Anticommuting sets for a multi-spin Ising model in a transverse field on a bow tie

Each site has a spin ½ with Pauli matrices X, Y, Z, and a string is a product of these. Enclose the lowest eigenvalue E₀ of
  (a) H = Z₁Z₂Z₃ + Z₃Z₄Z₅ − 2X₁ − 2X₂ − 2X₃ − 2X₄ − 2X₅
  (b) H = −Z₁Z₂Z₃ − Z₃Z₄Z₅ − 4X₁ − 4X₂ − 4X₃ − 4X₄ − 4X₅
  (c) H = Z₁Z₂Z₃ + Z₃Z₄Z₅ − X₁ − X₂ − X₃ − X₄ − X₅

Bounds are rounded outwards (lower ones down, upper ones up). Percentages come from the rounded numbers as printed.

(a) Giving each term its own lowest eigenvalue, E₀ ≥ −12. These terms anticommute:
  Z₁Z₂Z₃ with X₁, X₂, X₃
  Z₃Z₄Z₅ with X₃, X₄, X₅
A sum Σ aP of mutually anticommuting strings squares to Σ a², so it is at least −√(Σ a²). Splitting the terms into such groups,
  −2X₃ + Z₁Z₂Z₃ ≥ −√(4 + 1) = −√5
  −2X₅ + Z₃Z₄Z₅ ≥ −√(4 + 1) = −√5
  −2X₁ − 2X₂ − 2X₄ ≥ −6 (term by term)
and E₀ ≥ −6 − 2√5 ≥ −10.4722.

Putting a = ⟨P⟩ gives Σ⟨P⟩² ≤ 1 on any such set. These inequalities can be added with weights, even where the sets overlap. The weighted sets
  2 × {Z₁Z₂Z₃, X₁}
  2 × {Z₁Z₂Z₃, X₂}
  1 × {Z₁Z₂Z₃, X₃}
  1 × {Z₃Z₄Z₅, X₃}
  2 × {Z₃Z₄Z₅, X₄}
  2 × {Z₃Z₄Z₅, X₅}
add up to 5⟨Z₁Z₂Z₃⟩² + 5⟨Z₃Z₄Z₅⟩² + 2⟨X₁⟩² + 2⟨X₂⟩² + 2⟨X₃⟩² + 2⟨X₄⟩² + 2⟨X₅⟩² ≤ 10. By Cauchy–Schwarz, with each squared coupling divided by its coefficient in that sum,
  ⟨H⟩² ≤ 10·(1/5 + 1/5 + 4/2 + 4/2 + 4/2 + 4/2 + 4/2) = 104,
so E₀ ≥ −2√26 ≥ −10.1981.

For an upper bound, start from the state with X₁ = X₂ = X₃ = X₄ = X₅ = 1. With c = cos θ and s = sin θ, U = exp(iθG/2) has U†PU = cP + i·sPG if P anticommutes with G. Apply U in turn for
  G = Z₁Z₂Y₃, c₁ = 40/41, s₁ = −9/41
  G = Z₃Z₄Y₅, c₂ = 40/41, s₂ = −9/41
Only products of the fixed strings have nonzero means in the starting state, so ⟨Z₁Z₂Z₃⟩ = s₁ = −9/41, ⟨Z₃Z₄Z₅⟩ = s₂ = −9/41, ⟨X₁⟩ = ⟨X₂⟩ = c₁ = 40/41, ⟨X₃⟩ = c₁c₂ = 1600/1681, ⟨X₄⟩ = ⟨X₅⟩ = c₂ = 40/41. This gives ⟨H⟩ = −9/41 − 9/41 − 2·(40/41) − 2·(40/41) − 2·(1600/1681) − 2·(40/41) − 2·(40/41) ≤ −10.1475.

Hence −10.1981 ≤ E₀ ≤ −10.1475, a gap of 0.50% of the trial energy's depth below the spectrum's mean (at 0). Numerically (uncertified) E₀ ≈ −10.1661, so the lower bound has 63% of the slack. In the numerical ground state the sets have Σ⟨P⟩² ≈ 1.00, 1.00, 0.97, 0.97, 1.00, 1.00. Equality in the bound would need, among other things, ⟨Z₁Z₂Z₃⟩ ≈ −0.20 and ⟨Z₃Z₄Z₅⟩ ≈ −0.20, where that state has −0.17 and −0.17.

(b) Term by term, E₀ ≥ −22. Grouping the terms,
  −4X₃ − Z₁Z₂Z₃ ≥ −√(16 + 1) = −√17
  −4X₅ − Z₃Z₄Z₅ ≥ −√(16 + 1) = −√17
  −4X₁ − 4X₂ − 4X₄ ≥ −12 (term by term)
and E₀ ≥ −12 − 2√17 ≥ −20.2463.

The weighted sets
  1 × {Z₁Z₂Z₃, X₁}
  1 × {Z₁Z₂Z₃, X₂}
  1 × {Z₃Z₄Z₅, X₃}
  1 × {Z₃Z₄Z₅, X₄}
  1 × {Z₃Z₄Z₅, X₅}
add up to 2⟨Z₁Z₂Z₃⟩² + 3⟨Z₃Z₄Z₅⟩² + ⟨X₁⟩² + ⟨X₂⟩² + ⟨X₃⟩² + ⟨X₄⟩² + ⟨X₅⟩² ≤ 5. By Cauchy–Schwarz,
  ⟨H⟩² ≤ 5·(1/2 + 1/3 + 16 + 16 + 16 + 16 + 16) = 2425/6,
so E₀ ≥ −20.1039.

For an upper bound, take the state with X₁ = X₂ = X₃ = X₄ = X₅ = 1. Only products of the fixed strings have nonzero means, so ⟨Z₁Z₂Z₃⟩ = ⟨Z₃Z₄Z₅⟩ = 0. This gives ⟨H⟩ = −4 − 4 − 4 − 4 − 4 = −20.

Hence −20.1039 ≤ E₀ ≤ −20, a gap of 0.52% of the trial energy's depth below the spectrum's mean (at 0). Numerically E₀ ≈ −20.0833, so the upper bound has 80% of the slack. In the ground state the sets have Σ⟨P⟩² ≈ 1.00, 1.00, 0.99, 1.00, 1.00. Equality in the bound would need, among other things, ⟨Z₁Z₂Z₃⟩ ≈ 0.12, where that state has 0.08.

(c) Term by term, E₀ ≥ −7. Grouping the terms,
  −X₃ + Z₁Z₂Z₃ ≥ −√(1 + 1) = −√2
  −X₅ + Z₃Z₄Z₅ ≥ −√(1 + 1) = −√2
  −X₁ − X₂ − X₄ ≥ −3 (term by term)
and E₀ ≥ −3 − 2√2 ≥ −5.8285.

The weighted sets
  2 × {Z₁Z₂Z₃, X₁}
  2 × {Z₁Z₂Z₃, X₂}
  1 × {Z₁Z₂Z₃, X₃}
  1 × {Z₃Z₄Z₅, X₃}
  2 × {Z₃Z₄Z₅, X₄}
  2 × {Z₃Z₄Z₅, X₅}
add up to 5⟨Z₁Z₂Z₃⟩² + 5⟨Z₃Z₄Z₅⟩² + 2⟨X₁⟩² + 2⟨X₂⟩² + 2⟨X₃⟩² + 2⟨X₄⟩² + 2⟨X₅⟩² ≤ 10. By Cauchy–Schwarz,
  ⟨H⟩² ≤ 10·(1/5 + 1/5 + 1/2 + 1/2 + 1/2 + 1/2 + 1/2) = 29,
so E₀ ≥ −√29 ≥ −5.3852.

For an upper bound, start from the state with X₁ = X₂ = X₃ = X₄ = X₅ = 1. Apply U in turn for
  G = Y₃Z₄Z₅, c₁ = 24/25, s₁ = −7/25
  G = Z₁Y₂Z₃, c₂ = 24/25, s₂ = −7/25
Then ⟨Z₁Z₂Z₃⟩ = s₂ = −7/25, ⟨Z₃Z₄Z₅⟩ = s₁ = −7/25, ⟨X₁⟩ = ⟨X₂⟩ = c₂ = 24/25, ⟨X₃⟩ = c₁c₂ = 576/625, ⟨X₄⟩ = ⟨X₅⟩ = c₁ = 24/25. This gives ⟨H⟩ = −7/25 − 7/25 − 24/25 − 24/25 − 576/625 − 24/25 − 24/25 = −5.3216.

Hence −5.3852 ≤ E₀ ≤ −5.3216, a gap of 1.2% of the trial energy's depth below the spectrum's mean (at 0). Numerically E₀ ≈ −5.3285, so the lower bound has 89% of the slack. In the ground state the sets have Σ⟨P⟩² ≈ 1.00, 1.00, 0.91, 0.91, 1.00, 1.00. Equality in the bound would need, among other things, ⟨Z₁Z₂Z₃⟩ ≈ −0.37, ⟨Z₃Z₄Z₅⟩ ≈ −0.37 and ⟨X₃⟩ ≈ 0.93, where that state has −0.32, −0.32 and 0.90.